Second-order bounds on the N–F π bond order in NF₂

NF₂ lies in the yz plane, with z pointing from N along the bisector of its two equal bonds. It has N–F = 1.34 Å and ∠FNF = 104°. Ĥ is the Coulomb Hamiltonian of 19 electrons (6 more are frozen) in 12 orbitals: 3a₁² 2b₂² 4a₁² 3b₂² 5a₁² 1b₁² 1a₂² 4b₂² 6a₁² 2b₁¹ of Hartree–Fock (ROHF) in cc-pVDZ, and the 2 virtual combinations closest to the STO-3G space. Its rounded integrals define a finite-basis problem, not the continuum one. Energies are in Eh, with totals counted from E(ROHF) = −253.169 Eh. The spin-averaged Fock levels are 3a₁ −1.752 (76% on F), 2b₂ −1.652 (90% on F), 4a₁ −1.081 (53% on F), 3b₂ −0.810 (76% on F), 5a₁ −0.798 (78% on F), 1b₁ −0.776 (88% on F), 1a₂ −0.701 (100% on F), 4b₂ −0.668 (99% on F), 6a₁ −0.587 (51% on N), 2b₁ −0.213 (88% on N), 7a₁ 0.379 (56% on N) and 5b₂ 0.384 (66% on N). Percentages are uncertified weights of orbitals on sets of like atoms and, below, of vectors in excitations i → a of the ROHF determinant (only the largest are listed).

ψ is the lowest of 2106 ²B₁ states (in C₂v), and A is the N–F π bond order, ½(u†v + v†u) summed over spin, for their atomic p_x orbitals u and v, averaged over the 2 such bonds. Operators are projected on these states. Atomic orbitals are the valence STO-3G functions, projected on the active orbitals and Löwdin-orthogonalized. Enclose ⟨A⟩ in ψ with a width quadratic in the error of the trial states φ: configuration interaction truncated by excitation rank. A sharp floor under the second level may be used. Bounds are rounded outwards. Widths are taken from the printed bounds; other table entries, intermediate steps and diagnostics use unrounded values.

As exceptions, shares of the width and ratios quoted in the text come from the printed numbers. The bound s on the sine of φ's angle to ψ is rounded up.

The one-electron matrix of A has the rounded eigenvalues −0.354, 0 (×10), 0.354. Filling the unrounded ones from either end with 10 up spins and 9 down spins gives A₋ = −0.71 ≤ A ≤ A₊ = 0.71. The second ²B₁ level (74% 1b₁ → 2b₁), rounded down, is β = 0.283. A verified Cholesky factorization of Ĥ − β plus a rank-one term proves that only ψ lies below it (this step needs the whole matrix, and is not timed below). Let E and a be the means in φ, r = (Ĥ − E)φ, σ = ‖r‖ and f = (A − a)φ. By Temple and Eckart, the sine of φ's angle to ψ is at most s = σ/√(σ² + (β − E)²).

For x ⊥ φ, subtracting [Ĥ, |x⟩⟨φ| − |φ⟩⟨x|] from A leaves ⟨A⟩ unchanged since ψ is an eigenstate (the hypervirial theorem). In φ, the mean becomes a′ = a − 2⟨r, x⟩ and the spread ρ = ‖f − Kx‖, where K is Ĥ − E projected off φ. Splitting ψ along and across φ then puts ⟨A⟩ between a′ ∓ 2sρ + s²(A∓ − a′ ∓ 2σ‖x‖), and solving Kx ≈ f removes the term linear in s.

CISDTQ has E = −0.0987 and σ = 0.01761, so s = 0.01761/√(0.01761² + 0.3817²) ≈ 0.0461. It has a = 0.25770, ‖f‖ = 0.2403 and ⟨r, f⟩ = 6.29×10⁻⁵. On f, K has mean 0.72358 and root mean square 0.90426, so the best multiple is x = (0.72358/0.90426²) f = 0.885 f, with ρ = 0.2403×√(1 − (0.72358/0.90426)²) ≈ 0.144. With x minimizing ρ among m vectors f, Kf, …:
m | ms | ρ | ‖x‖ | a′ | 2sρ | lower | upper
0 | – | 0.240 | 0 | 0.25770 | 0.0222 | 0.233 | 0.281
1 | 23 | 0.144 | 0.213 | 0.25759 | 0.0133 | 0.242 | 0.272
2 | 44 | 0.0909 | 0.362 | 0.25740 | 0.00838 | 0.246 | 0.267
4 | 76 | 0.0305 | 0.495 | 0.25761 | 0.00281 | 0.2527 | 0.2615
8 | 120 | 0.00488 | 0.519 | 0.25760 | 0.000450 | 0.2550 | 0.2591
16 | 190 | 0.000151 | 0.520 | 0.25760 | 1.40×10⁻⁵ | 0.2554 | 0.2587
32 | 330 | 1.02×10⁻⁷ | 0.520 | 0.25760 | 9.42×10⁻⁹ | 0.2555 | 0.2587

At m = 16 the bounds are 0.25760 − 1.40×10⁻⁵ − 0.00212×(0.968 + 0.018) and 0.25760 + 1.40×10⁻⁵ + 0.00212×(0.452 + 0.018). The two terms in ρ are then 0.85% of the width, against 92% at m = 0. The last x is 89% 1b₁ → 2b₁, and its largest contributions to a′ − a are −3.0×10⁻⁵ (3b₂² 1b₁ 6a₁² → 2b₁ 7a₁² 5b₂²), −1.2×10⁻⁵ (3b₂² 5a₁ 1b₁ 6a₁ → 2b₁ 7a₁² 5b₂²) and −1.1×10⁻⁵ (4a₁² 3b₂² 1b₁ → 2b₁ 7a₁² 5b₂²).

Diagonalization gives 0.2576, from which these errors are counted. Each row uses the first m within 15% of its best width, and the last column divides its width by 0.0277, the distance from ROHF's 0.2299 to the uncertified true 0.2576 (A₋ or A₊ marks a bound no better than that):
φ | dimension | σ | s | error of a | of the last a′ | width at m = 0 | m used | lower | upper | relative width
ROHF | 1 | 0.421 | 0.831 | −0.028 | 0.029 | 1.4 | 0 | A₋ | A₊ | 51
CIS | 16 | 0.417 | 0.824 | −0.030 | 0.028 | 1.4 | 0 | A₋ | A₊ | 51
CISD | 167 | 0.124 | 0.313 | −0.00021 | 0.00069 | 0.45 | 8 | 0.14 | 0.32 | 6.5
CISDT | 738 | 0.0839 | 0.216 | −0.0011 | 0.00021 | 0.29 | 8 | 0.206 | 0.286 | 2.9
CISDTQ | 1651 | 0.0176 | 0.0461 | 0.00010 | 9.1×10⁻⁶ | 0.048 | 16 | 0.2554 | 0.2587 | 0.12

For ROHF and CIS the commutator gains less than 15%. From CIS to CISDTQ, s falls 18-fold, the plain width 29-fold and the corrected one 430-fold. The ROHF value, 0.22994, is first excluded by CISDTQ, and that proves that correlation in this space raises ⟨A⟩ by 0.0255 to 0.0288. Of the uncertified shift, 0.0277, changes of occupation (chiefly 3b₂ −0.032, 6a₁ −0.033, 2b₁ +0.020, 7a₁ +0.054 and 5b₂ +0.050) supply −0.0079. The other 0.0356 is off-diagonal, A_pq times the density matrix, with its largest term from 1b₁–2b₁ (2×0.269×0.0661 ≈ 0.036).

Changing N–F from 1.34 Å, with new orbitals, CISDTQ gives:
N–F | ROHF | range | s | m | ρ | a′ | lower | upper
1.20 Å | 0.271 | [−0.71, 0.71] | 0.022 | 16 | 3.3×10⁻⁵ | 0.28568 | 0.28523 | 0.28588
1.60 Å | 0.15 | [−0.71, 0.71] | 0.15 | 16 | 0.0012 | 0.195 | 0.175 | 0.207
1.80 Å | 0.101 | [−0.71, 0.71] | 0.27 | 16 | 0.0027 | 0.14 | 0.06 | 0.19
2.10 Å | 0.052 | [−0.71, 0.71] | 0.40 | 8 | 0.020 | 0.06 | −0.09 | 0.19

So ⟨A⟩ falls at each step up to 1.60 Å.